Quantum bond vibrations in a C₁₀H₁₀ skeleton with one seven-membered ring

In a Su–Schrieffer–Heeger model without Coulomb terms, 10 π electrons in all, each of spin ½, move on 10 carbon atoms, bonded along 1–2–3–4–5–6–7–8–9–3, 7–10. The one-electron matrix h has −t on each of the 10 bonds, and each t is the coordinate of its own untruncated oscillator, with the potential (t − 1)²/κ and the quantum ω. In units of an unstrained bond's hopping, κ = 1 and ω = 0.2. Enclose the ground energy E, counted from the free oscillators' zero-point energy.

Bounds are rounded outwards (lower ones down, upper ones up), and both terms of a bond's energy are rounded so as to lower it. The tables' gaps come from the printed numbers.

At t = 1, det(x + h) = (x⁵ − 5x³ + x² + 5x − 1)(x⁵ − 5x³ − x² + 3x + 1). The occupied Hückel levels are −2.174, −1.696, −1.277, −0.878, −0.200, which before rounding give −12.452. A Lewis structure that doubles 1–2, 3–4, 5–6, 7–10, 8–9, at t = 2, gives E ≤ −5·3 = −15.

At any geometry the electrons' energy is at least −tr|X|, with X = h − μ, and tr|X| ≤ tr(A + XA⁻¹X)/2 for every matrix A > 0. That is quadratic in the t's, so H lies above a set of softened harmonic oscillators. For μ = 0 and a diagonal A, each atom adds −A/2. A bond gains −ct², with c the mean of 1/A on its two atoms, and its ground energy is −c/(1 − κc) + (ω/2)(√(1 − κc) − 1).
A = 2.4, as in McClelland's bound, gives E ≥ −10·1.2 − 10(0.7143 + 0.0237) = −19.38. Better, take A = 1.9 on the two atoms with one bond, 2.4 on the six atoms with two bonds and 2.9 on the two atoms with three bonds:
one bond of type 1–2: c = 215/456, 1 − κc = 241/456, energy −0.8922 − 0.0274
one bond of type 1–3: c = 240/551, 1 − κc = 311/551, energy −0.7718 − 0.0249
three bonds of type 2–2: c = 5/12, 1 − κc = 7/12, energy −0.7143 − 0.0237
five bonds of type 2–3: c = 265/696, 1 − κc = 431/696, energy −0.6149 − 0.0214
So E ≥ −(2·1.9 + 6·2.4 + 2·2.9)/2 − 1·0.9196 − 1·0.7967 − 3·0.738 − 5·0.6363 = −19.1118.

From above, relaxing the bonds to t = 1 + κp, with p the bond order, moves the levels to −3.42, −2.67, −2.16, −1.70, −0.63, at an elastic cost of 4.436. From the unrounded levels, that determinant gives E ≤ −16.733, and mixing in states with one phonon and one electron–hole pair gives E ≤ −16.802 (20 ms). The unrounded levels' HOMO–LUMO gap goes from 0.570 to 1.519. The tables give upper minus lower bound relative to the upper bound's gain over Hückel, here 4.350. The choice A = |X|, with μ at the Fermi level, makes the inequality exact at one geometry. At the relaxed one its diagonal is 1.82, 2.27, 2.39, 2.04, 2.18, 2.05, 2.54, 2.09, 2.15, 1.64. The first two rows are worked above, and each later bound is a separate certificate with a full matrix A.
A | E ≥ | gap
a number | −19.38 | 59%
by number of bonds | −19.1118 | 53%
|X| with every t ≈ 1.61 | no bound: the oscillators are unstable | undefined
|X| at the relaxed geometry | −17.122 | 7.4%
optimized (20 ms) | −17.109 | 7.1%

At the relaxed geometry the comparison potential touches the true one and is convex, so for classical nuclei that geometry is the global minimum (to 10⁻⁶ in energy). The optimized A leaves frequencies of 0.44, 0.50, 0.52, 0.57, 0.63, 0.65, 0.74, 0.74, 0.78, 0.80 times ω. Against the determinant it loses 0.376, 2.9% of that in the potential's minimum and 97.1% in zero-point energy, while the phonon admixture gains 0.069. Uncertified:
bonds | Hückel p | relaxed t | mean t in the lower bound
1–2 | 0.89 | 1.94 | 1.92
2–3 | 0.43 | 1.33 | 1.35
3–4 | 0.67 | 1.80 | 1.73
3–9 | 0.48 | 1.37 | 1.40
4–5 | 0.56 | 1.42 | 1.47
5–6 | 0.75 | 1.85 | 1.80
6–7 | 0.46 | 1.35 | 1.37
7–8 | 0.44 | 1.34 | 1.35
7–10 | 0.76 | 1.87 | 1.83
8–9 | 0.79 | 1.88 | 1.83

one change | range of relaxed t | E ≥, relaxed A | E ≥, optimized A | E ≤ | gap
ω = 0.03 | as above | −16.792 | −16.792 | −16.744 | 1.1%
ω = 0.3 | as above | −17.315 | −17.288 | −16.833 | 10%
ω = 0.5 | as above | −17.703 | −17.634 | −16.889 | 17%
ω = 1 | as above | −18.672 | −18.436 | −17.005 | 31%
κ = 0.1 | 1.04 to 1.09 | −12.926 | −12.925 | −12.877 | 11%
κ = 0.2 | 1.08 to 1.18 | −13.396 | −13.393 | −13.305 | 10%
κ = 0.3 | 1.12 to 1.27 | −13.865 | −13.860 | −13.734 | 9.8%
κ = 1.2 | 1.38 to 2.14 | −18.054 | −18.041 | −17.700 | 6.5%
κ = 1.5 | 1.44 to 2.43 | −19.460 | −19.447 | −19.066 | 5.8%